Building Bazley's bound for ¹A₁, ³B₂ and ¹B₂ in Li₂He⁶⁺ (isosceles triangle with apex angle 90°, R = 1.5 bohr)

Two electrons move in the continuum around fixed nuclei: Li(1) and Li(2) are each a distance R from He, at an angle of 90°, where R = 1.5. In atomic units Ĥ = h₁ + h₂ + 1/r₁₂, with h = −∇²/2 − 3/r_Li(1) − 2/r_He − 3/r_Li(2). Energies omit the nuclear repulsion, 2·6/1.5 + 9/2.121 ≈ 12.243. The point group is C2v, with Li(1) at (0, 1.06, −0.27), He at (0, 0, 0.80) and Li(2) at (0, −1.06, −0.27). In each of the sectors ¹A₁ (totally symmetric), ³B₂ (transforming like y) and ¹B₂, the levels are E₀ ≤ E₁ ≤ …, with each multiplet counted once. Which configurations carry the lower bound on E₀?

Bounds are rounded outwards (lower ones down, upper ones up). Gaps and percentages come from the printed numbers.

The states of h below −1.59 are counted by the eigenvalues above 1 of its Birman–Schwinger kernel. Expanding that in 1950 Sturmians, with a bound on the rest, shows that eigenvalue number 28 is at most 0.981, so there are only 27: 11×a₁ + 7×b₂ + 6×b₁ + 3×a₂. Gaussian orbitals |i⟩ approximate those, and 5×a₁ + 4×b₂ + 3×b₁ + a₂ more, marked °, allow for correlation. Bounds on their residuals prove h ≥ Σ eᵢ|i⟩⟨i| − 1.59(1 − P), where P projects on all 40. These are the main ones used below, with their radius about the centre of charge, their mean inverse distance from each kind of centre (which shows where they sit) and their e:

orbital | √⟨r²⟩ | ⟨1/r_Li(1)⟩ | ⟨1/r_He⟩ | e
1a₁ | 1.12 | 1.60 | 0.83 | −7.470
1b₂ | 1.20 | 1.78 | 0.69 | −7.219
2a₁ | 1.07 | 0.88 | 2.06 | −5.715
3a₁ | 1.32 | 0.86 | 0.73 | −3.966
2b₂ | 1.6 | 0.74 | 0.84 | −3.452
4a₁ | 2.0 | 0.62 | 0.60 | −3.224
3b₂ | 2.3 | 0.65 | 0.47 | −2.892
9a₁ | 3.3 | 0.39 | 0.39 | −1.861
7b₂ | 3.8 | 0.38 | 0.32 | −1.664
15a₁° | 2.3 | 0.83 | 0.99 | −0.766
11b₂° | 2.4 | 1.30 | 0.53 | −0.418

Without repulsion a configuration has its bare energy, the sum of its e. A state with an electron outside P is only known to lie above −7.470 − 1.59 = −9.060, a ceiling on every bound from these orbitals. Bazley's projection restores part of the repulsion: by Cauchy–Schwarz, 1/r₁₂ is at least the operator that is (Q r₁₂ Q)⁻¹ on a set Q of configurations and 0 elsewhere, so that replacement lowers every level. A bound is set either by an eigenvalue of the matrix inside Q or by something left outside. Q starts from the lowest configuration. Each later step adds the lowest one outside if that holds the bound down, and otherwise the one that gains most at that step. The first few give a certificate: with their bare energies D on a diagonal and a rounded matrix M ≥ Q r₁₂ Q, completing squares in D + M⁻¹ − x leaves as many negative ones as there are eigenvalues below x. That is done with the exact M⁻¹ and shown rounded, without terms under 0.0005, and rounding M and x can leave it a little below the table's row for the same configurations. The conclusions use each table's last row, and not these short certificates.

¹A₁ has 16·17/2 (a₁⊗a₁) + 11·12/2 (b₂⊗b₂) + 9·10/2 (b₁⊗b₁) + 4·5/2 (a₂⊗a₂) = 257 configurations. From above, 256 correlated Gaussians give −14.2043, which leaves 0.7357 to recover from bare (1a₁)².

added to Q | its bare energy | bound set by | E₀ ≥ | recovered
(1a₁)² | −7.470 − 7.470 = −14.940 | (1b₂)² | −14.438 | 68.2%
(1b₂)² | −7.219 − 7.219 = −14.438 | Q's matrix | −14.266 | 91.6%
1a₁ 4a₁ | −7.470 − 3.224 = −10.694 | Q's matrix | −14.260 | 92.4%
1a₁ 3a₁ | −7.470 − 3.966 = −11.436 | Q's matrix | −14.255 | 93.1%
1a₁ 9a₁ | −7.470 − 1.861 = −9.331 | Q's matrix | −14.253 | 93.4%
1a₁ 15a₁° | −7.470 − 0.766 = −8.236 | Q's matrix | −14.251 | 93.7%
1a₁ 2a₁ | −7.470 − 5.715 = −13.185 | Q's matrix | −14.250 | 93.8%
all 257 |  | Q's matrix | −14.237 | 95.6%

For the first three, with x = −14.261:

rows of M | rows of M⁻¹, to four decimals | diagonal of D + M⁻¹ − x
1.392  −0.632  −0.199 | 0.9117  0.4000  0.0818 | 0.2327
−0.632  1.434  0.031 | 0.4000  0.8731  0.0254 | 0.6961
−0.199  0.031  2.066 | 0.0818  0.0254  0.4915 | 4.0585

The quadratic form is about 4.059(v₃ + 0.020v₁ + 0.006v₂)² + 0.696(v₂ + 0.574v₁)² + 0.0017v₁². Outside Q nothing is below 1a₁ 2a₁ at −13.185, so E₀ ≥ −14.261, against the table's −14.260.

³B₂ has 16·11 (a₁⊗b₂) + 9·4 (b₁⊗a₂) = 212 configurations. From above, 256 correlated Gaussians give −14.1456, which leaves 0.5434 to recover from bare 1a₁ 1b₂.

added to Q | its bare energy | bound set by | E₀ ≥ | recovered
1a₁ 1b₂ | −7.470 − 7.219 = −14.689 | Q's matrix | −14.202 | 89.6%
1b₂ 3a₁ | −7.219 − 3.966 = −11.185 | Q's matrix | −14.193 | 91.3%
1b₂ 2a₁ | −7.219 − 5.715 = −12.934 | Q's matrix | −14.189 | 92.0%
1b₂ 4a₁ | −7.219 − 3.224 = −10.443 | Q's matrix | −14.186 | 92.6%
1a₁ 3b₂ | −7.470 − 2.892 = −10.362 | Q's matrix | −14.185 | 92.7%
1a₁ 11b₂° | −7.470 − 0.418 = −7.888 | Q's matrix | −14.184 | 92.9%
1a₁ 7b₂ | −7.470 − 1.664 = −9.134 | Q's matrix | −14.182 | 93.3%
all 212 |  | Q's matrix | −14.176 | 94.4%

For the first three, with x = −14.19:

rows of M | rows of M⁻¹, to four decimals | diagonal of D + M⁻¹ − x
2.051  −0.260  −0.213 | 0.5045  0.0799  0.0652 | 0.0055
−0.260  1.658  −0.019 | 0.0799  0.6159  0.0172 | 3.6209
−0.213  −0.019  1.671 | 0.0652  0.0172  0.6070 | 1.8630

The quadratic form is about 3.621(v₂ + 0.022v₁ + 0.005v₃)² + 1.863(v₃ + 0.035v₁)² + 0.0014v₁². Outside Q nothing is below 1a₁ 2b₂ at −10.922, so E₀ ≥ −14.19, against the table's −14.189.

¹B₂ has 16·11 (a₁⊗b₂) + 9·4 (b₁⊗a₂) = 212 configurations. From above, 256 correlated Gaussians give −13.1205, which leaves 1.5685 to recover from bare 1a₁ 1b₂.

added to Q | its bare energy | bound set by | E₀ ≥ | recovered
1a₁ 1b₂ | −7.470 − 7.219 = −14.689 | Q's matrix | −13.417 | 81.1%
1b₂ 2a₁ | −7.219 − 5.715 = −12.934 | Q's matrix | −13.391 | 82.8%
1a₁ 3b₂ | −7.470 − 2.892 = −10.362 | Q's matrix | −13.379 | 83.5%
1b₂ 4a₁ | −7.219 − 3.224 = −10.443 | Q's matrix | −13.367 | 84.3%
1a₁ 11b₂° | −7.470 − 0.418 = −7.888 | Q's matrix | −13.359 | 84.8%
1a₁ 7b₂ | −7.470 − 1.664 = −9.134 | Q's matrix | −13.352 | 85.2%
1b₂ 3a₁ | −7.219 − 3.966 = −11.185 | Q's matrix | −13.346 | 85.6%
all 212 |  | Q's matrix | −13.241 | 92.3%

For the first three, with x = −13.382:

rows of M | rows of M⁻¹, to four decimals | diagonal of D + M⁻¹ − x
0.787  −0.242  −0.142 | 1.3497  0.2129  0.0751 | 0.0427
−0.242  1.499  0.099 | 0.2129  0.7026  −0.0173 | 1.1506
−0.142  0.099  2.272 | 0.0751  −0.0173  0.4456 | 3.4656

The quadratic form is about 3.466(v₃ + 0.022v₁ − 0.005v₂)² + 1.151(v₂ + 0.185v₁)² + 0.0015v₁². Outside Q nothing is below 1b₂ 3a₁ at −11.185, so E₀ ≥ −13.382, against the table's −13.379.

Taking out of the full Q every configuration with an orbital of one symmetry lowers the bounds by:

orbitals | ¹A₁ | ³B₂ | ¹B₂
a₁ | 0.703 (to bare (1a₁)²) | 0.513 (to bare 1a₁ 1b₂) | 1.448 (to bare 1a₁ 1b₂)
b₂ | 0.201 (to bare (1b₂)²) | 0.513 (to bare 1a₁ 1b₂) | 1.448 (to bare 1a₁ 1b₂)
b₁ | 0.002 | under 0.001 | 0.016
a₂ | 0.001 | under 0.001 | 0.016

The full bounds took 35 s. In the vector that attains each (uncertified), the slack comes from the projected repulsion and from replacing h by e. Those two parts reach from the unrounded bound up to that vector's own true energy, and so need not add up to the gap to the Gaussians' upper bound. That gap is also given relative to the ionization energy (the ion's ground energy, from a separate trial function, less this level's upper bound: −7.457 + 14.204 = 6.747 for ¹A₁, −7.457 + 14.145 = 6.688 for ³B₂, −7.457 + 13.120 = 5.663 for ¹B₂).

sector | leading weights | true − projected repulsion | ⟨h₁ + h₂⟩ − bare | gap
¹A₁ | (1a₁)² 0.735, (1b₂)² 0.262, 1a₁ 2a₁ 0.00058 | 0.5714 − 0.5652 = 0.0062 | 0.0280 | 0.0327 (0.48%)
³B₂ | 1a₁ 1b₂ 0.997, 1b₂ 2a₁ 0.0014, 1b₂ 3a₁ 0.00052 | 0.5090 − 0.5080 = 0.0010 | 0.0291 | 0.0304 (0.45%)
¹B₂ | 1a₁ 1b₂ 0.929, 1b₂ 2a₁ 0.062, 1a₁ 3b₂ 0.0019 | 1.4096 − 1.2974 = 0.1122 | 0.0280 | 0.1205 (2.1%)